Building the Kantorovich potential of five electrons on 11 sites of a honeycomb lattice

A finite lattice model has five electrons, at most one per site. Along two unit vectors at 60°, the sites are A (2,0), B (0,1), C (1,1), D (3,1), E (1,2), F (2,2), G (4,2), H (0,3), J (2,3), K (3,3), L (1,4):

     A
  B C   D
     E F   G
    H   J K
       L

The Coulomb pair energy 100/r is rounded to w = 100, 58, 50, 38, 33, 29, 28, 23, 22 at squared distances r² = 1, 3, 4, 7, 9, 12, 13, 19, 21. The mean occupations are ρ = A 0.25, B 0.15, C 0.25, D 0.95, E 0.35, F 0.6, G 0.3, H 0.3, J 0.55, K 0.35, L 0.95. A plan is a mixture of configurations (lists of occupied sites) with these means, and V is the least mean repulsion of any plan. No quantum state with these occupations has less.

The pair energies are
   B   C  D   E   F  G   H   J   K   L
A 58 100 58  58  50 29  38  33  28  28
B    100 33  58  38 22  50  29  23  28
C        50 100  58 28  58  38  29  33
D            58 100 58  38  58  50  38
E               100 33 100  58  38  50
F                   50  58 100  58  58
G                       28  58 100  38
H                           50  33  58
J                              100 100
K                                   58

Given any potential u on the sites, call a configuration's repulsion minus its sum of u its net energy. If c is the lowest of the 462 net energies, averaging gives V ≥ c + Σ u_i ρ_i. Start from the Hartree potential Σ_{j≠i} w_ij ρ_j, rounded: u = A 214, B 186, C 246, D 227, E 296, F 326, G 226, H 240, J 320, K 263, L 212. The lowest are AFGHJ, CFGHJ, with c = 494 − 214 − 326 − 226 − 240 − 320 = −832, so V ≥ −832 + 1267 = 435.

If every lowest configuration has at most k electrons in a set S, but ρ(S) > k, raising u on S by δ gains δ(ρ(S) − k), until a fuller configuration ties. Each step scans many sets for an S with a large gain. It lists the configurations that are lowest, then one that ties with them soonest and its present net energy.
1. S = DL has ρ = 1.9 but gets none from AFGHJ, CFGHJ. CDGHJ has 1 there, at 464 − 246 − 227 − 226 − 240 − 320 = −795, so δ = 37. Now u = (214, 186, 246, 264, 296, 326, 226, 240, 320, 263, 249), c = −832, V ≥ 505.3.
2. S = DEFHJL has ρ = 3.7 but gets 3 from AFGHJ, CDGHJ, CFGHJ. DEGHJ has 4 there, at 539 − 264 − 296 − 226 − 240 − 320 = −807, so δ = 25. Now u = (214, 186, 246, 289, 321, 351, 226, 265, 345, 263, 274), c = −907, V ≥ 522.8.
3. S = DF has ρ = 1.55 but gets 1 from AFGHJ, CDGHJ, CFGHJ, DEGHJ. DFHKL has 2 there, at 549 − 289 − 351 − 265 − 263 − 274 = −893, so δ = 14. Now u = (214, 186, 246, 303, 321, 365, 226, 265, 345, 263, 274), c = −921, V ≥ 530.5.
4. S = ABDFGL has ρ = 3.2 but gets at most 3 from AFGHJ, CDGHJ, CFGHJ, DEGHJ, DFHKL. AFGHL has 4 there, at 435 − 214 − 365 − 226 − 265 − 274 = −909, so δ = 12. Now u = (226, 198, 246, 315, 321, 377, 238, 265, 345, 263, 286), c = −957, V ≥ 532.9.
5. S = FJL has ρ = 2.1 but gets 2 from AFGHJ, AFGHL, DFGHL, DFHKL. BDFJL has 3 there, at 582 − 198 − 315 − 377 − 345 − 286 = −939, so δ = 18. Now u = (226, 198, 246, 315, 321, 395, 238, 265, 363, 263, 304), c = −993, V ≥ 534.7.
6. S = ABCDGHJKL has ρ = 4.05 but gets 4 from AFGHJ, AFGHL, BDFJL, DFGHL, DFHKL. ADHJL has 5 there, at 499 − 226 − 315 − 265 − 363 − 304 = −974, so δ = 19. Now u = (245, 217, 265, 334, 321, 395, 257, 284, 382, 282, 323), c = −1069, V ≥ 535.65.
7. S = ACDEF has ρ = 2.4 but gets 2 from ADHJL, AFGHJ, AFGHL, BDFJL, DFGHL, DFHKL. CDFKL has 3 there, at 532 − 265 − 334 − 395 − 282 − 323 = −1067, so δ = 2. Now u = (247, 217, 267, 336, 323, 397, 257, 284, 382, 282, 323), c = −1073, V ≥ 536.45.
8. S = E has ρ = 0.35 but gets none from ADHJL, AFGHJ, AFGHL, BDFJL, CDFKL, DFGHL, DFHKL. ADEJL has 1 there, at 539 − 247 − 336 − 323 − 382 − 323 = −1072, so δ = 1. Now u = (247, 217, 267, 336, 324, 397, 257, 284, 382, 282, 323), c = −1073, V ≥ 536.8.
9. S = BCEH has ρ = 1.05 but gets 1 from ADEJL, ADHJL, AFGHJ, AFGHL, BDFJL, CDFKL, DEGJL, DFGHL, DFHKL. BDEJL has 2 there, at 510 − 217 − 336 − 324 − 382 − 323 = −1072, so δ = 1. Now u = (247, 218, 268, 336, 325, 397, 257, 285, 382, 282, 323), c = −1074, V ≥ 536.85.

The lowest configurations can now be mixed into ρ, and such a plan attains the bound:
probability | configuration | repulsion | sum of u
0.25 | CDFKL | 50 + 58 + 29 + 33 + 100 + 50 + 38 + 58 + 58 + 58 = 532 | 1606
0.15 | ADEJL | 58 + 58 + 33 + 28 + 58 + 58 + 38 + 58 + 50 + 100 = 539 | 1613
0.15 | DEGJL | 58 + 58 + 58 + 38 + 33 + 58 + 50 + 58 + 38 + 100 = 549 | 1623
0.1 | BDFJL | 33 + 38 + 29 + 28 + 100 + 58 + 38 + 100 + 58 + 100 = 582 | 1656
0.1 | DFGHL | 100 + 58 + 38 + 38 + 50 + 58 + 58 + 28 + 38 + 58 = 524 | 1598
0.1 | DFHKL | 100 + 38 + 50 + 38 + 58 + 58 + 58 + 33 + 58 + 58 = 549 | 1623
0.05 | ADHJL | 58 + 38 + 33 + 28 + 38 + 58 + 38 + 50 + 58 + 100 = 499 | 1573
0.05 | AFGHJ | 50 + 29 + 38 + 33 + 50 + 58 + 100 + 28 + 58 + 50 = 494 | 1568
0.05 | BDEJL | 33 + 58 + 29 + 28 + 58 + 58 + 38 + 58 + 50 + 100 = 510 | 1584
Hence V = 0.25·532 + 0.15·539 + 0.15·549 + 0.1·582 + 0.1·524 + 0.1·549 + 0.05·499 + 0.05·494 + 0.05·510 = 536.85, which is 96.12 below the mean field, Σ_{i<j} w_ij ρ_i ρ_j = 632.97. Relative to that 96.12, the gap was 106% initially, 15% after step 2, 2.2% after step 5, 0.42% after step 7 and 0.052% after step 8.

A state with this density exceeds V by its mean net energy above c. The next configurations are CDFJL (1 above), CDHJL (1 above), BDFKL (2 above), CDFGL (4 above), BDFGL (6 above) and AFHKL (7 above), which ties with one other. So any state with this density, quantum or classical, whose repulsion is at most 536.95 has at least 90% of its probability on the ten lowest ones.